Adding strictly correlated electrons to 6 sites of a simple cubic lattice

A finite lattice model has any number of electrons, at most one per site. The sites are A (0,0,0), B (1,0,0), C (3,0,0), D (4,0,0), E (4,1,0), F (3,0,1). The Coulomb pair energy 60/r is rounded to w = 60, 42, 35, 30, 27, 20, 19, 15, 15 at squared distances r² = 1, 2, 3, 4, 5, 9, 10, 16, 17. For 0 ≤ x ≤ 0.8 the mean occupations are ρ = A x, B 0.9, C 0.2 + x, D 0.8, E 0.4, F 0.1 + x. A plan is a mixture of configurations (lists of occupied sites) with these means, and V(x) is the least mean repulsion of any plan.

The pair energies are
   B  C  D  E  F
A 60 20 15 15 19
B    30 20 19 27
C       60 42 60
D          60 42
E             35

Lower bounds. For a potential u on the sites, let c be the least of repulsion minus summed u over the 64 configurations. Averaging over a plan gives V(x) ≥ c + Σ u_i ρ_i(x), a line of slope u_A + u_C + u_F. Each u below is optimal at the stated x, and a configuration that attains c is in brackets.
1. At x = 0, u = (35, 49, 89, 97, 79, 69) has c = 95 − 221 = −126 (ACD) and Σuρ = 178 + 193x, so V ≥ 52 + 193x.
2. At x = 0.8, u = (114, 137, 193, 178, 152, 164) has c = 341 − 774 = −433 (ABCDE) and Σuρ = 381.5 + 471x, so V ≥ −51.5 + 471x.
3. Lines 1 and 2 cross at x ≈ 0.37, where u = (95, 112, 139, 134, 115, 117) has c = 205 − 480 = −275 (ABCD) and Σuρ = 293.5 + 351x, so V ≥ 18.5 + 351x.
4. Lines 1 and 3 cross at x ≈ 0.21, where u = (90, 105, 105, 113, 94, 84) has c = 189 − 402 = −213 (ABDE) and Σuρ = 251.9 + 279x, so V ≥ 38.9 + 279x.
5. Lines 2 and 3 cross at x ≈ 0.58, where u = (109, 132, 165, 155, 129, 143) has c = 205 − 561 = −356 (ABCD) and Σuρ = 341.7 + 417x, so V ≥ −14.3 + 417x.
6. Lines 1 and 4 cross at x ≈ 0.15, where u = (75, 90, 90, 98, 79, 69) has c = 95 − 263 = −168 (ABD) and Σuρ = 215.9 + 234x, so V ≥ 47.9 + 234x.
7. Lines 3 and 4 cross at x ≈ 0.28, where u = (94, 109, 127, 131, 112, 106) has c = 189 − 446 = −257 (ABDE) and Σuρ = 283.7 + 327x, so V ≥ 26.7 + 327x.
8. Lines 3 and 5 cross at x ≈ 0.50, where u = (95, 117, 150, 140, 115, 128) has c = 205 − 502 = −297 (ABCD) and Σuρ = 306.1 + 373x, so V ≥ 9.1 + 373x.
9. Lines 2 and 5 cross at x ≈ 0.69, where u = (114, 137, 177, 162, 136, 148) has c = 341 − 726 = −385 (ABCDE) and Σuρ = 357.5 + 439x, so V ≥ −27.5 + 439x.
10. Lines 4 and 7 cross at x ≈ 0.25, where u = (90, 105, 123, 131, 112, 102) has c = 189 − 438 = −249 (ABDE) and Σuρ = 278.9 + 315x, so V ≥ 29.9 + 315x.
11. Lines 3 and 7 cross at x ≈ 0.34, where u = (94, 111, 129, 133, 114, 108) has c = 189 − 452 = −263 (ABDE) and Σuρ = 288.5 + 331x, so V ≥ 25.5 + 331x.
12. Lines 3 and 8 cross at x ≈ 0.43, where u = (95, 117, 144, 134, 115, 122) has c = 205 − 490 = −285 (ABCD) and Σuρ = 299.5 + 361x, so V ≥ 14.5 + 361x.
13. Lines 5 and 8 cross at x ≈ 0.53, where u = (95, 118, 151, 141, 115, 129) has c = 205 − 505 = −300 (ABCD) and Σuρ = 308.1 + 375x, so V ≥ 8.1 + 375x.

Upper bounds. At both ends, and wherever the highest line changes, a plan attains it:
x = 0: 0.5 BD + 0.2 BDE + 0.1 BCE + 0.1 BDF + 0.1 CE costs 0.5·20 + 0.2·99 + 0.1·91 + 0.1·89 + 0.1·42 = 52.
Lines 1 and 6, x = 4.1/41 = 0.1: 0.3 BD + 0.2 BCE + 0.2 BDE + 0.2 BDF + 0.1 ACD costs 0.3·20 + 0.2·91 + 0.2·99 + 0.2·89 + 0.1·95 = 71.3.
Lines 6 and 4, x = 9/45 = 0.2: 0.3 BDF + 0.2 BCE + 0.2 BDE + 0.1 ABD + 0.1 ACD + 0.1 BCD costs 0.3·89 + 0.2·91 + 0.2·99 + 0.1·95 + 0.1·95 + 0.1·110 = 94.7.
Lines 4 and 10, x = 9/36 = 0.25: 0.35 BDF + 0.2 BCE + 0.15 ABDE + 0.15 BCD + 0.1 ACD + 0.05 BDE costs 0.35·89 + 0.2·91 + 0.15·189 + 0.15·110 + 0.1·95 + 0.05·99 = 108.65.
Lines 10 and 7, x = 3.2/12 = 4/15: 1/3 BDF + 0.2 BCD + 0.2 BCE + 1/6 ABDE + 1/15 ACD + 1/30 ADEF costs (1/3)·89 + 0.2·110 + 0.2·91 + (1/6)·189 + (1/15)·95 + (1/30)·186 = 113.9.
Lines 7 and 11, x = 1.2/4 = 0.3: 0.3 BCD + 0.2 BCE + 0.2 BDF + 0.1 ABDE + 0.1 ABDF + 0.1 ADEF costs 0.3·110 + 0.2·91 + 0.2·89 + 0.1·189 + 0.1·183 + 0.1·186 = 124.8.
Lines 11 and 3, x = 7/20 = 0.35: 0.35 BCD + 0.25 ABDF + 0.2 BCE + 0.1 ADEF + 0.1 BDEF costs 0.35·110 + 0.25·183 + 0.2·91 + 0.1·186 + 0.1·203 = 141.35.
Lines 3 and 12, x = 4/10 = 0.4: 0.4 BCD + 0.2 ABDF + 0.2 BDEF + 0.1 ABCE + 0.1 ACEF costs 0.4·110 + 0.2·183 + 0.2·203 + 0.1·186 + 0.1·191 = 158.9.
Lines 12 and 8, x = 5.4/12 = 0.45: 0.25 BCD + 0.2 ABCD + 0.2 BDEF + 0.15 ABDF + 0.1 ACEF + 0.1 BCEF costs 0.25·110 + 0.2·205 + 0.2·203 + 0.15·183 + 0.1·191 + 0.1·213 = 176.95.
Lines 8 and 13, x = 1/2 = 0.5: 0.3 ABCD + 0.2 BCEF + 0.2 BDEF + 0.1 ABDF + 0.1 ACDF + 0.1 BCD costs 0.3·205 + 0.2·213 + 0.2·203 + 0.1·183 + 0.1·216 + 0.1·110 = 195.6.
Lines 13 and 5, x = 22.4/42 = 8/15: 11/30 ABCD + 0.2 BCEF + 0.2 BDEF + 0.1 ACDF + 1/15 ABDF + 1/15 BCDF costs (11/30)·205 + 0.2·213 + 0.2·203 + 0.1·216 + (1/15)·183 + (1/15)·239 = 208.1.
Lines 5 and 9, x = 13.2/22 = 0.6: 0.3 ABCD + 0.2 ABDEF + 0.2 BCDF + 0.2 BCEF + 0.1 ACDF costs 0.3·205 + 0.2·312 + 0.2·239 + 0.2·213 + 0.1·216 = 235.9.
Lines 9 and 2, x = 24/32 = 0.75: 0.25 ABCDF + 0.25 BCDF + 0.2 ABCEF + 0.15 ABCDE + 0.1 ACDF + 0.05 ABDEF costs 0.25·353 + 0.25·239 + 0.2·327 + 0.15·341 + 0.1·216 + 0.05·312 = 301.75.
x = 0.8: 0.4 ABCDF + 0.2 ABCEF + 0.2 BCDF + 0.1 ABCDE + 0.1 ACDEF costs 0.4·353 + 0.2·327 + 0.2·239 + 0.1·341 + 0.1·368 = 325.3.
Mixing neighbouring plans attains it in between, so V is exact throughout. Its greatest sag below its end-to-end chord is 30.22, and relative to that the largest gap was 84% with 2 lines, 19% with 3 or 4, 7.1% with 5, 6.5% with 6 to 8, 0.90% with 9 to 11 and 0.21% with 12.

At a kink two potentials are optimal, so their difference stops a combination of counts n from fluctuating:
x | slope | in every optimal plan
0.1 | 193 → 234 | 41n(B) + 40n(A) + n(CD) = 42, and also n(AB) = 1
0.2 | 234 → 279 | n(ABCDEF) = 3
0.25 | 279 → 315 | n(CDEF) = 2
4/15 | 315 → 327 | n(ABCF) = 2
0.3 | 327 → 331 | n(BCDEF) = 3
0.35 | 331 → 351 | 10n(C) + 9n(F) + n(ABDE) = 12, and also n(CF) = 1
0.4 | 351 → 361 | n(BCF) = 2
0.45 | 361 → 373 | n(CDF) = 2
0.5 | 373 → 375 | n(BCDF) = 3
8/15 | 375 → 417 | n(ABCDEF) = 4
0.6 | 417 → 439 | 12n(C) + 7n(DE) + 5n(ABF) = 29, and also n(CDE) = 2
0.75 | 439 → 471 | n(CDEF) = 3
For any bias b between 234 and 279, V(x) − bx is least at x = 0.2. Of the slope's overall rise of 278, the kinks where the total number is sharp carry 45 at x = 0.2 (three electrons) and 42 at x = 8/15 (four electrons).